O(5) quantum rotors on the honeycomb lattice

Each site of the infinite honeycomb lattice has a unit vector n with 5 components, whose squared angular momentum L² has levels l(l + 3). A site has 3 neighbours.
H = ½ Σ L_i² − Σ_⟨ij⟩ n_i·n_j.
Bound the ground-state energy per site, e.

Bounds are rounded outwards (lower ones down, upper ones up). Gaps come from the printed bounds.

Write the coupling as −(3/2)n·γn, where the matrix γ has 1/3 on bonds. Then −1 ≤ γ ≤ 1, and dropping L² gives e ≥ −3/2. Next give each bond the share |γ_ij| of its ends' kinetic energy. Its ground state is rotation invariant, and there it is |γ_ij| times the pendulum L² − 3 cos θ, with cos θ = n_i·n_j, which is tridiagonal on the zonal harmonics C_l, since cos θ C_l = ((l + 3)C_(l+1) + l C_(l−1))/(2l + 3). Its off-diagonal entries are negative, so putting any positive numbers in place of the C_l bounds it by the least ratio of a row's value to its C_l. Successive ratios C_l/C_(l−1) = 0.142, 0.0833, 0.0609, 1, 1, … give at least −0.4263. The shares add up to ½ per site, so e ≥ −0.214.

Completing a square gives L_i² ≥ div F_i − F_i² for any tangent field F_i. For a matrix B = b(γ), let F_i be the part of (Bn)_i tangent to the sphere, and s = n_i·(Bn)_i. Then L_i² ≥ 4(B_ii − s) + s² − (Bn)_i², and s² − 4s ≥ −4. What is left of H is a quadratic form in unit vectors, which its extreme eigenvalue bounds, so
e ≥ 2 tr b − 2 − ½ max(b² + 3γ),
with the trace taken per site and the maximum over −1 ≤ γ ≤ 1. Closed walks give tr γ² = 3/3² = 1/3, tr γ⁴ = 15/3⁴ and tr γ⁶ = 93/3⁶, while tr γ = tr γ³ = tr γ⁵ = 0.
b = 2.209 − 0.679γ has tr b = 2.209 and b² + 3γ = 4.879681 + 0.000178γ + 0.461041γ² ≤ 5.3409, so e ≥ −0.253.
b = 2.179 − 0.714γ − 0.135γ² has tr b = 2.134 and b² + 3γ = 4.748041 − 0.111612γ − 0.078534γ² + 0.19278γ³ + 0.018225γ⁴ ≤ 4.7697, so e ≥ −0.117.
b = 2.154 − 0.696γ − 0.132γ² − 0.046γ³ has tr b = 2.11 and b² + 3γ = 4.639716 + 0.001632γ − 0.08424γ² − 0.014424γ³ + 0.081456γ⁴ + 0.012144γ⁵ + 0.002116γ⁶ ≤ 4.6398, so e ≥ −0.100.
The spherical model's b = √(4.55 − 3γ) has tr b ≥ 2.0909 by Gauss quadrature, so e ≥ −0.094.

From above, independent rotors with |ψ|² = exp(κ cos θ) have ⟨cos θ⟩ = m(κ) = I_(5/2)(κ)/I_(3/2)(κ) and energy ½κm − (3/2)m². No κ that was tried goes below 0. Let h = 3γn. The Jastrow state |ψ|² = exp(½β Σ n·h) has, by parts, the energy (½β − ½)⟨n·h⟩. Take β = 0.48. Given the neighbours, n·h has the mean |h|m(β|h|). As m(x)/x falls, |h| ≤ 3, and ⟨h²⟩ ≥ 3 by Griffiths' inequality, ⟨n·h⟩ ≥ m(1.44) ≥ 0.2723, and e ≤ −0.070. If |ψ|² is the distribution of the directions of correlated Gaussian vectors, the bound is only −0.061.

The table collects the lower bounds, by the degree of b. Gaps to −0.070 are relative to the best trial state's |e|, 0.070.
method | e ≥ | gap | seconds
single bonds | −0.214 | 206% | –
degree 1 | −0.253 | 261% | 0.004
degree 2 | −0.117 | 67% | 0.01
degree 3 | −0.100 | 43% | 0.01
degree 5 | −0.094 | 34% | 0.01
degree 8 | −0.094 | 34% | 0.03
square root | −0.094 | 34% | 0.09
So −0.094 ≤ e ≤ −0.070. Second-order perturbation theory gives −(3/2 × 1)/20 ≈ −0.075, which isn't excluded. Spin waves give −3/2 + 2 × 1.636 ≈ 1.77, above a trial state.

With the coupling scaled, and the better lower bound's gap relative to the size of the upper bound:
factor | e ≥ (bonds) | e ≥ (square root) | e ≤ | state | gap
1/8 | −0.00353 | −0.00148 | −0.00117 | Jastrow | 26%
1/4 | −0.01403 | −0.00587 | −0.00466 | Jastrow | 26%
1/2 | −0.0555 | −0.0234 | −0.0184 | Jastrow | 27%
2 | −0.756 | −0.370 | −0.250 | Jastrow | 48%
4 | −2.34 | −1.46 | −0.98 | Gaussian | 49%
16 | −15.47 | −12.92 | −11.92 | product | 8.4%